H₅⁴⁺ as an irregular planar cluster, lowest π state: a two-sided bound from Temple's inequality, with the next level bounded by Sturmians

An electron moves around these fixed nuclei, with positions (x, y, z) in bohr:
  1: charge 1 at (0.5, 0.7, 0)
  2: charge 1 at (−0.6, 0.6, 0)
  3: charge 1 at (0, −0.6, 0)
  4: charge 1 at (1.3, −0.3, 0)
  5: charge 1 at (−1.3, −0.3, 0)
E is the lowest level that is odd in z. In atomic units, without the constant repulsion between the nuclei, H = −∇²/2 + V, where V is the sum over the nuclei of −(charge)/(distance from the nucleus). The lowest such state is χ = z times a positive function, as it has no nodes beyond those that its symmetry forces. Since ∇²χ = 0, ∇²(χf) = χΔf, where Δf = ∇²f + 2∇χ·∇f/χ.
A variational calculation with many Gaussians gives E ≈ −1.9571 (computed). It guides the search, but the proof does not rely on it. The task is to bound E from both sides, without a basis set. Proved bounds are rounded outwards at each step, and the window comes from the printed bounds.

Let E₁ be the next level among states that are odd in z, as the lowest one is. On these states (H − E)(H − E₁) ≥ 0, as no level lies between. For a trial state with mean ⟨H⟩ < E₁ and variance σ² = ⟨H²⟩ − ⟨H⟩², that gives
  ⟨H⟩ − σ²/(E₁ − ⟨H⟩) ≤ E ≤ ⟨H⟩ (Temple's inequality).
E₁ may be replaced by a proved lower bound that is still above ⟨H⟩, but not by a variational estimate, which is too high. So first bound E₁ from below.

Let T = (k² − ∇²)/2. By the Birman–Schwinger principle, H has as many levels below −k²/2 as −kT⁻¹V has eigenvalues above k. For one nucleus of charge Z, that operator's eigenvalues are Z/n, and its eigenfunctions are the Sturmians of shell n, which are hydrogen-like orbitals that all have the exponent k. Keep the shells n ≤ N on each nucleus, and raise its other eigenvalues to Z/(N + 1). In the inner product ⟨f|T|g⟩, that gives
  −kT⁻¹V ≤ C + F,
where the number C is the sum of Z/(N + 1) over the nuclei, and F is the sum of Z(1/n − 1/(N + 1)) times the projection on each shell that is kept. F has finite rank, so its eigenvalues are those of a small matrix of the Sturmians' overlaps. These are polynomials times exponentials, such as (1 + kR) exp(−kR) for two 1s Sturmians a distance R apart. If C plus F's second largest eigenvalue on these states is at most k, then E₁ ≥ −k²/2. Here are the smallest such k, rounded up, as shells are added:
  N | size of the matrix | C | k | F's two largest eigenvalues | −k²/2, rounded down
  2 | 5 | 1.667 | 1.85 | 0.437, 0.175 | −1.72
  3 | 20 | 1.250 | 1.66 | 0.835, 0.409 | −1.38
At k = 1.66, the condition was verified in interval arithmetic, which proves E₁ ≥ −1.38.

Terms that are alike share a coefficient, and are written as sums:
  Σ is over all the nuclei
  Σ_A is over nucleus 1
  Σ_B is over nucleus 2
  Σ_C is over nucleus 3
  Σ_D is over nucleus 4
  Σ_F is over nucleus 5
  Σ_K is over the pair (1, 2), 1.1 apart
  Σ_L is over the pair (2, 5), 1.1 apart
  Σ_M is over the pair (1, 4), 1.3 apart
  Σ_N is over the pair (2, 3), 1.3 apart
  Σ_O is over the pair (3, 4), 1.3 apart
  Σ_P is over the pair (3, 5), 1.3 apart
  Σ_T is over the triple (2, 3, 5)
Inside a sum, a, b and d are the electron's distances from the first, second and third nucleus. So |∇a| = 1 and Δa = 4/a, and c = ∇a·∇b is the cosine of the angle between the directions to the two nuclei. Also r² = x² + y² + z².

Now take ψ = χP, with P a combination of Slater-like functions, so that Hψ = χ(VP − ΔP/2). The variance is the mean square of Hψ/ψ − ⟨H⟩, the deviation of the local energy. The tables of regions show where that is large, but do not steer the search. Each round scans a fixed list of functions, with exponents and constants sized from the variational calculation, skipping any that are nearly combinations of those in use. Of the candidates that do not raise ⟨H⟩ too far, it keeps the one that gives the least σ². The others shown are sampled afterwards, favouring a low σ² or ⟨H⟩ but leaving out near-ties with the one kept. These rounds are only computed, and the last state is then treated rigorously.

Using the computed E, draw an exponent at random near 0.9√(−2E), and round it. Start with equal orbitals on all the nuclei, P = Σ(exp(−1.9a)).
Then ⟨H⟩ ≈ −1.88 and σ² ≈ 0.44. Temple's correction is about 0.44/0.50 ≈ 0.88.

Round 1. The variance comes from these regions:
  region | probability | share of σ² | mean deviation there
  within 0.3 of nucleus 1 | under 0.5% | 7% | 5
  within 0.3 of nucleus 2 | under 0.5% | 6% | 5
  within 0.3 of nucleus 3 | under 0.5% | 6% | 5
  within 0.3 of nucleus 4 | under 0.5% | 8% | 7
  within 0.3 of nucleus 5 | under 0.5% | 8% | 6
  in between | 99% | 65% | within ±0.05
  over 3 from every nucleus | 1% | under 0.5% | −0.18
Some of the candidates have these Laplacians:
  f = Σ_K(exp(−1.9a − 0.95b)), Δf = Σ_K((−7.6/a − 3.8/b + 0.9025(5 + 4c)) exp(−1.9a − 0.95b)).
  f = Σ_O(exp(−1.9b)/(1 + a)), Δf = Σ_O((−7.6/(b(1 + a)) + 3.61/(1 + a) − 4/(a(1 + a)²) + 3.8c/(1 + a)² + 2/(1 + a)³) exp(−1.9b)).
  f = Σ_M((a² − b²) exp(−3a)), Δf = Σ_M((−24a + 12b²/a + 9a² − 9b² + 12bc) exp(−3a)).
  f = exp(−1.9√(2 + r²)), Δf = (3.61r²/(2 + r²) + 1.9r²/((2 + r²)√(2 + r²)) − 9.5/√(2 + r²)) exp(−1.9√(2 + r²)).
  f = Σ_B(exp(−1.9a)), Δf = Σ_B((3.61 − 7.6/a) exp(−1.9a)).
With the coefficients that minimize σ² for each of the 90 candidates, the results include:
  function | its coefficient | ⟨H⟩ | σ²
  Σ_T((a + b + d) exp(−0.64a − 0.64b − 0.64d)) | 3.1 | −1.8866 | 0.0784
  Σ_K(exp(−1.9a − 0.95b)) | −0.60 | −1.8747 | 0.435
  Σ_O(exp(−1.9b)/(1 + a)) | −1.1 | −1.8841 | 0.410
  Σ_M((a² − b²) exp(−3a)) | 0.25 | −1.8770 | 0.409
  exp(−1.9√(2 + r²)) | 33 | −1.9537 | 0.0129
  Σ_B(exp(−1.9a)) | 0.31 | −1.8785 | 0.434
Keep exp(−1.9√(2 + r²)). Rounded, P = Σ(exp(−1.9a)) + 30 exp(−1.9√(2 + r²)).
Then ⟨H⟩ ≈ −1.954 and σ² ≈ 0.013. Temple's correction is about 0.013/0.57 ≈ 0.023.

Round 2. The variance comes from these regions:
  region | probability | share of σ² | mean deviation there
  within 0.3 of nucleus 1 | under 0.5% | 2% | 0.4
  within 0.3 of nucleus 2 | under 0.5% | 1% | 0.3
  within 0.3 of nucleus 3 | under 0.5% | 1% | 0.19
  within 0.3 of nucleus 4 | under 0.5% | 8% | 1.9
  within 0.3 of nucleus 5 | under 0.5% | 7% | 1.7
  in between | 99% | 81% | within ±0.005
  over 3 from every nucleus | 1% | under 0.5% | 0.020
Some of the candidates have these Laplacians:
  f = Σ_N(a² exp(−1.9b)), Δf = Σ_N((10 − 7.6a²/b + 3.61a² − 7.6ac) exp(−1.9b)).
  f = z² exp(−1.9√(2 + r²))/(2 + r²), Δf = (6/(2 + r²) − 17.1z²/((2 + r²)√(2 + r²)) − 18z²/(2 + r²)² + 3.61r²z²/(2 + r²)² + 9.5r²z²/((2 + r²)²√(2 + r²)) + 8r²z²/(2 + r²)³) exp(−1.9√(2 + r²)).
  f = Σ_L((b − a) exp(−1.9b)), Δf = Σ_L((−4/a + 4/b − 7.6(b − a)/b + 3.8(c − 1) + 3.61(b − a)) exp(−1.9b)).
  f = Σ_C(exp(−6a)), Δf = Σ_C((36 − 24/a) exp(−6a)).
With the coefficients that minimize σ² for each of the 89 candidates, the results include:
  function | its coefficient | ⟨H⟩ | σ²
  Σ_N(a² exp(−1.9b)) | −0.063 | −1.9543 | 0.0126
  z² exp(−1.9√(2 + r²))/(2 + r²) | −13 | −1.9552 | 0.00650
  Σ_L((b − a) exp(−1.9b)) | 0.29 | −1.9541 | 0.0110
  Σ_C(exp(−6a)) | no gain (meaning under about 1%)
Keep z² exp(−1.9√(2 + r²))/(2 + r²). Rounded, P = Σ(exp(−1.9a)) + 45 exp(−1.9√(2 + r²)) − 13z² exp(−1.9√(2 + r²))/(2 + r²).
Then ⟨H⟩ ≈ −1.955 and σ² ≈ 0.0065. Temple's correction is about 0.0065/0.58 ≈ 0.011.

Round 3. The variance comes from these regions:
  region | probability | share of σ² | mean deviation there
  within 0.3 of nucleus 1 | under 0.5% | 1% | −0.13
  within 0.3 of nucleus 2 | under 0.5% | 1% | −0.26
  within 0.3 of nucleus 3 | under 0.5% | 1% | −0.21
  within 0.3 of nucleus 4 | under 0.5% | 5% | 1.0
  within 0.3 of nucleus 5 | under 0.5% | 4% | 0.9
  in between | 99% | 88% | within ±0.005
  over 3 from every nucleus | 1% | under 0.5% | −0.010
Some of the candidates have these Laplacians:
  f = Σ_P((a² − b²) exp(−6a)), Δf = Σ_P((−48a + 24b²/a + 36a² − 36b² + 24bc) exp(−6a)).
  f = Σ_O(exp(−1.9b)/(5 + a)), Δf = Σ_O((−7.6/(b(5 + a)) + 3.61/(5 + a) − 4/(a(5 + a)²) + 3.8c/(5 + a)² + 2/(5 + a)³) exp(−1.9b)).
  f = Σ_L(exp(−1.52a − 0.38b)), Δf = Σ_L((−6.08/a − 1.52/b + 0.1444(17 + 8c)) exp(−1.52a − 0.38b)).
With the coefficients that minimize σ² for each of the 88 candidates, the results include:
  function | its coefficient | ⟨H⟩ | σ²
  Σ_P((a² − b²) exp(−6a)) | no gain
  Σ_O(exp(−1.9b)/(5 + a)) | −1.2 | −1.9554 | 0.00618
  Σ_L(exp(−1.52a − 0.38b)) | 0.77 | −1.9560 | 0.00512
  Σ_T((a + b + d) exp(−0.64a − 0.64b − 0.64d)) | 0.13 | −1.9552 | 0.00642
Keep Σ_L(exp(−1.52a − 0.38b)). Rounded, P = Σ(exp(−1.9a)) + 50 exp(−1.9√(2 + r²)) − 14z² exp(−1.9√(2 + r²))/(2 + r²) + 0.8 Σ_L(exp(−1.52a − 0.38b)).
Then ⟨H⟩ ≈ −1.9560 and σ² ≈ 0.0052. Temple's correction is about 0.0052/0.58 ≈ 0.0090.

Round 4. The variance comes from these regions:
  region | probability | share of σ² | mean deviation there
  within 0.3 of nucleus 1 | under 0.5% | 2% | −0.38
  within 0.3 of nucleus 2 | under 0.5% | 3% | 0.3
  within 0.3 of nucleus 3 | under 0.5% | 2% | −0.43
  within 0.3 of nucleus 4 | under 0.5% | 4% | 0.7
  within 0.3 of nucleus 5 | under 0.5% | 3% | 0.6
  in between | 99% | 86% | within ±0.005
  over 3 from every nucleus | 1% | under 0.5% | −0.008
Some of the candidates have these Laplacians:
  f = Σ_F(a² exp(−3a)), Δf = Σ_F((10 − 24a + 9a²) exp(−3a)).
  f = Σ_D(a² exp(−1.9a)), Δf = Σ_D((10 − 15.2a + 3.61a²) exp(−1.9a)).
  f = Σ_O((a² − b²) exp(−3a)), Δf = Σ_O((−24a + 12b²/a + 9a² − 9b² + 12bc) exp(−3a)).
  f = Σ_M(exp(−1.9a)/(1 + b)), Δf = Σ_M((−7.6/(a(1 + b)) + 3.61/(1 + b) − 4/(b(1 + b)²) + 3.8c/(1 + b)² + 2/(1 + b)³) exp(−1.9a)).
  f = x exp(−3√(2 + r²)), Δf = (9r²x/(2 + r²) + 3r²x/((2 + r²)√(2 + r²)) − 21x/√(2 + r²)) exp(−3√(2 + r²)).
  f = Σ_L(ab exp(−3a − 3b)), Δf = Σ_L((4a/b + 4b/a − 6a(3 + c) − 6b(3 + c) + 2c + 18ab(1 + c)) exp(−3a − 3b)).
With the coefficients that minimize σ² for each of the 87 candidates, the results include:
  function | its coefficient | ⟨H⟩ | σ²
  Σ_F(a² exp(−3a)) | 0.45 | −1.9559 | 0.00502
  Σ_D(a² exp(−1.9a)) | no gain
  Σ_O((a² − b²) exp(−3a)) | −0.057 | −1.9559 | 0.00504
  Σ_M(exp(−1.9a)/(1 + b)) | 0.97 | −1.9563 | 0.00430
  x exp(−3√(2 + r²)) | no gain
  Σ_L(ab exp(−3a − 3b)) | 15 | −1.9560 | 0.00452
Keep Σ_M(exp(−1.9a)/(1 + b)). Rounded, P = Σ(exp(−1.9a)) + 53 exp(−1.9√(2 + r²)) − 15z² exp(−1.9√(2 + r²))/(2 + r²) + Σ_L(exp(−1.52a − 0.38b)) + Σ_M(exp(−1.9a)/(1 + b)).
Then ⟨H⟩ ≈ −1.9562 and σ² ≈ 0.0043. Temple's correction is about 0.0043/0.58 ≈ 0.0074.

Round 5. The variance comes from these regions:
  region | probability | share of σ² | mean deviation there
  within 0.3 of nucleus 1 | under 0.5% | 3% | 0.30
  within 0.3 of nucleus 2 | under 0.5% | 3% | 0.3
  within 0.3 of nucleus 3 | under 0.5% | 5% | −0.5
  within 0.3 of nucleus 4 | under 0.5% | 4% | 0.7
  within 0.3 of nucleus 5 | under 0.5% | 2% | 0.4
  in between | 99% | 83% | within ±0.005
  over 3 from every nucleus | 1% | under 0.5% | −0.011
Some of the candidates have these Laplacians:
  f = Σ_N((a² − b²) exp(−3a)), Δf = Σ_N((−24a + 12b²/a + 9a² − 9b² + 12bc) exp(−3a)).
  f = Σ_A(exp(−3a)), Δf = Σ_A((9 − 12/a) exp(−3a)).
  f = Σ_K((b − a) exp(−1.9b)), Δf = Σ_K((−4/a + 4/b − 7.6(b − a)/b + 3.8(c − 1) + 3.61(b − a)) exp(−1.9b)).
  f = Σ_M(b² exp(−1.9a)), Δf = Σ_M((10 − 7.6b²/a + 3.61b² − 7.6bc) exp(−1.9a)).
  f = Σ_O((a + b)² exp(−0.95a − 0.95b)), Δf = Σ_O((8(a + b)/a − 3.8(a + b)²/a + 8(a + b)/b − 3.8(a + b)²/b + 4(1 + c) − 7.6(1 + c)(a + b) + 1.805(1 + c)(a + b)²) exp(−0.95a − 0.95b)).
  f = y² exp(−1.9√(5 + r²))/(5 + r²), Δf = (2/(5 + r²) − 17.1y²/((5 + r²)√(5 + r²)) − 18y²/(5 + r²)² + 3.61r²y²/(5 + r²)² + 9.5r²y²/((5 + r²)²√(5 + r²)) + 8r²y²/(5 + r²)³) exp(−1.9√(5 + r²)).
With the coefficients that minimize σ² for each of the 86 candidates, the results include:
  function | its coefficient | ⟨H⟩ | σ²
  Σ_N((a² − b²) exp(−3a)) | 0.24 | −1.9565 | 0.00367
  Σ_A(exp(−3a)) | −0.38 | −1.9563 | 0.00416
  Σ_K((b − a) exp(−1.9b)) | 0.54 | −1.9564 | 0.00377
  Σ_M(b² exp(−1.9a)) | no gain
  Σ_O((a + b)² exp(−0.95a − 0.95b)) | no gain
  y² exp(−1.9√(5 + r²))/(5 + r²) | −27 | −1.9565 | 0.00387
Keep Σ_N((a² − b²) exp(−3a)). Rounded, P = Σ(exp(−1.9a)) + 50 exp(−1.9√(2 + r²)) − 14z² exp(−1.9√(2 + r²))/(2 + r²) + 1.6 Σ_L(exp(−1.52a − 0.38b)) + Σ_M(exp(−1.9a)/(1 + b)) + 0.2 Σ_N((a² − b²) exp(−3a)).
Then ⟨H⟩ ≈ −1.9564 and σ² ≈ 0.0037. Temple's correction is about 0.0037/0.58 ≈ 0.0064.
One more round still finds a gain, but only five rounds were planned, so stop here.

For the last state kept, integration with interval arithmetic on boxes, with separate bounds at the nuclei and far away, gives −1.95694 ≤ ⟨H⟩ ≤ −1.95588 and σ² ≤ 0.00380. Temple's correction is at most 0.00380/0.575 ≤ 0.00661, which proves −1.96355 ≤ E ≤ −1.95588, a window of 0.0077.